4-state Potts model on the spinel cation lattice, with J₁, J₂ and J₃

The infinite spinel cation lattice has sites (1,1,−3), (3,−1,−1) of type A and (0,0,0), (2,2,0), (2,0,2), (0,2,2) of type B, repeated with periods (4,4,0), (4,0,4) and (0,4,4), with metric R² = x² + y² + z². Each site has one of 4 colours s, and H = Σ J δ(sᵢ, sⱼ), counting each pair once, with couplings labelled by symmetry class.

class | R² | example | pairs per site
1 | 8 | (0,0,0) to (2,2,0), B–B | 2
2 | 11 | (−3,1,1) to (0,0,0), A–B | 4
3 | 12 | (−1,3,−1) to (−3,1,1), A–A | 2/3

Bound the ground-state energy per site, E₀, for (J₁, J₂, J₃) = (3, −1, 1) and (4, 2, −3).

With spatial averages P = ⟨δ(sᵢ, sⱼ)⟩, the energy per site is E = 2J₁P₁ + 4J₂P₂ + (2/3)J₃P₃. An inequality that holds in every state of a small cluster can be averaged over all the cluster's symmetry images. That makes it a linear constraint on these moments in any configuration, periodic or not. Below, a, b, c, … are the values on a cluster's sites, in order, and brackets give the classes of their pairs. Each step adds a constraint that the last optimum violates, and minimizes E again. The steps were picked from a wider search, with the final certificate known.

For (3, −1, 1), E = 6P₁ − 4P₂ + (2/3)P₃. Term by term, E ≥ −4 at the moments (P₁, P₂, P₃) = (0, 1, 0).
On the triangle a (0,0,0), b (−3,1,1), c (0,2,2) [ac in class 1; ab, bc in 2], weights 1, −1, 1 give ⟨Σ N²⟩ = 3 + 2P₁ − 4P₂ ≥ 1, or L₁ = 1 + P₁ − 2P₂ ≥ 0. Here N is the total weight of the sites of one colour, and 4 integers with a given sum have the least Σ N² when as equal as possible. It was −1 at the last optimum; now linear programming gives E ≥ −2 at (0, 1/2, 0).
On the tetrahedron a (3,−1,−1), b (0,0,0), c (2,2,0), d (2,0,2) [bc, bd, cd in 1; ab, ac, ad in 2], weights −1, 1, 1, 1 give ⟨Σ N²⟩ = 4 + 6P₁ − 6P₂ ≥ 1+1, or L₂ = 1 + 3P₁ − 3P₂ ≥ 0. It was −1/2; now E ≥ −4/3 at (0, 1/3, 0).
The certificate is E + 4/3 = (4/3)L₂ + 2P₁ + (2/3)P₃, in which no term is negative. From above, a search of periodic cells suggests colour 1 at (3,−1,−1), (−2,−2,0), (2,0,2), (−1,−1,3), (0,4,4), (−2,0,6); colour 2 at (1,1,−3), (0,0,0), (5,1,1), (4,−2,2), (−2,2,4), (0,−2,6); colour 3 at (0,−2,−2), (1,5,1), (0,2,2), (2,−2,4), (1,1,5), (0,0,8); otherwise colour 4, with periods (8,0,0), (0,8,0), (4,4,8) (24-site cell). Per cell 0 of 48, 32 of 96 and 0 of 16 pairs are alike, which matches the optimum, so E₀ = −4/3.
Relative to the ordering energy (a uniformly random configuration’s energy minus this one’s), 2/3 + 4/3 = 2, the gap went 133%, 33%, 0, and dropping one constraint reopens it to 33% (L₂). For general couplings the multipliers are −4J₂/3 on L₂, 2J₁ + 4J₂ on P₁ and 2J₃/3 on P₃. Varying J₃ alone, the proof holds for J₃ ≥ 0.

For (4, 2, −3), E = 8P₁ + 8P₂ − 2P₃. With L₁ and L₂, E ≥ −2 at (0, 0, 1).
On (3,−1,−1), (0,0,0), (5,1,1) [ab in 2; ac in 3; bc in a further class 5, with R² = 27], weights 1, 1, −1 give ⟨Σ N²⟩ = 3 + 2P₂ − 2P₃ − 2P₅ ≥ 1, or 1 + P₂ − P₃ − P₅ ≥ 0. On (0,0,0), (5,1,1), (3,3,3) [bc in 3; ab in 5; ac in a further class 5′, with R² = 27], weights 1, 1, −1 give ⟨Σ N²⟩ = 3 − 2P₃ + 2P₅ − 2P₅′ ≥ 1, or 1 − P₃ + P₅ − P₅′ ≥ 0. On a (3,−1,−1), b (0,0,0), c (2,2,0), d (2,0,2), e (0,2,2) [bc, bd, be, cd, ce, de in 1; ab, ac, ad in 2; ae in 5′], unit weights give ⟨Σ N²⟩ = 5 + 12P₁ + 6P₂ + 2P₅′ ≥ 4+1+1+1, or −1 + 6P₁ + 3P₂ + P₅′ ≥ 0. Adding these three cancels P₅ and P₅′ and leaves L₃ = 1 + 6P₁ + 4P₂ − 2P₃ ≥ 0. It was −1; now E ≥ −1 at (0, 0, 1/2).
On (3,−1,−1), (0,0,0), (3,3,3) [ab in 2; bc in 5′; ac in a further class 6, with R² = 32], weights 1, 1, −1 give ⟨Σ N²⟩ = 3 + 2P₂ − 2P₅′ − 2P₆ ≥ 1, or 1 + P₂ − P₅′ − P₆ ≥ 0. On a (3,−1,−1), b (0,0,0), c (2,2,0), d (2,0,2), e (0,2,2) [bc, bd, be, cd, ce, de in 1; ab, ac, ad in 2; ae in 5′], unit weights give ⟨Σ N²⟩ = 5 + 12P₁ + 6P₂ + 2P₅′ ≥ 4+1+1+1, or −1 + 6P₁ + 3P₂ + P₅′ ≥ 0. On the centred tetrahedron a (5,−3,−3), b (1,1,−3), c (3,−1,−1), d (1,−3,1), e (5,1,1) [ac, bc, cd, ce in 3; ab, ad, ae, bd, be, de in 6], weights 1, 1, −2, 1, 1 give ⟨Σ N²⟩ = 8 − 16P₃ + 12P₆ ≥ 1+1, or 3 − 8P₃ + 6P₆ ≥ 0. Adding these three with weights 6, 6 and 1 cancels P₅′ and P₆ and leaves L₄ = 3 + 36P₁ + 24P₂ − 8P₃ ≥ 0. It was −1; now E ≥ −5/6 at (1/12, 0, 3/4).
The certificate is E + 5/6 = (1/3)L₃ + (1/6)L₄ + (8/3)P₂. Take colour 1 at (2,0,2); colour 2 at (0,2,2); colour 3 at (0,0,0), (2,2,0); otherwise colour 4, with periods (4,4,0), (4,0,4), (0,4,4) (6-site cell). Per cell 2 of 12, 0 of 24 and 4 of 4 pairs are alike, and the moments are (1/6, 0, 1), so −5/6 ≤ E₀ ≤ −2/3. The gap, (1/6)·1 = 1/6, comes from L₄ = 1. The search did not close it.
Relative to the ordering energy, 7/2 + 2/3 = 25/6, the gap went 32%, 8.0%, 4.0%, and dropping one constraint widens it to 5.3% (L₃) or 8.0% (L₄).

The searches whose results were kept took 0.1 s, with candidate clusters and inequalities already listed.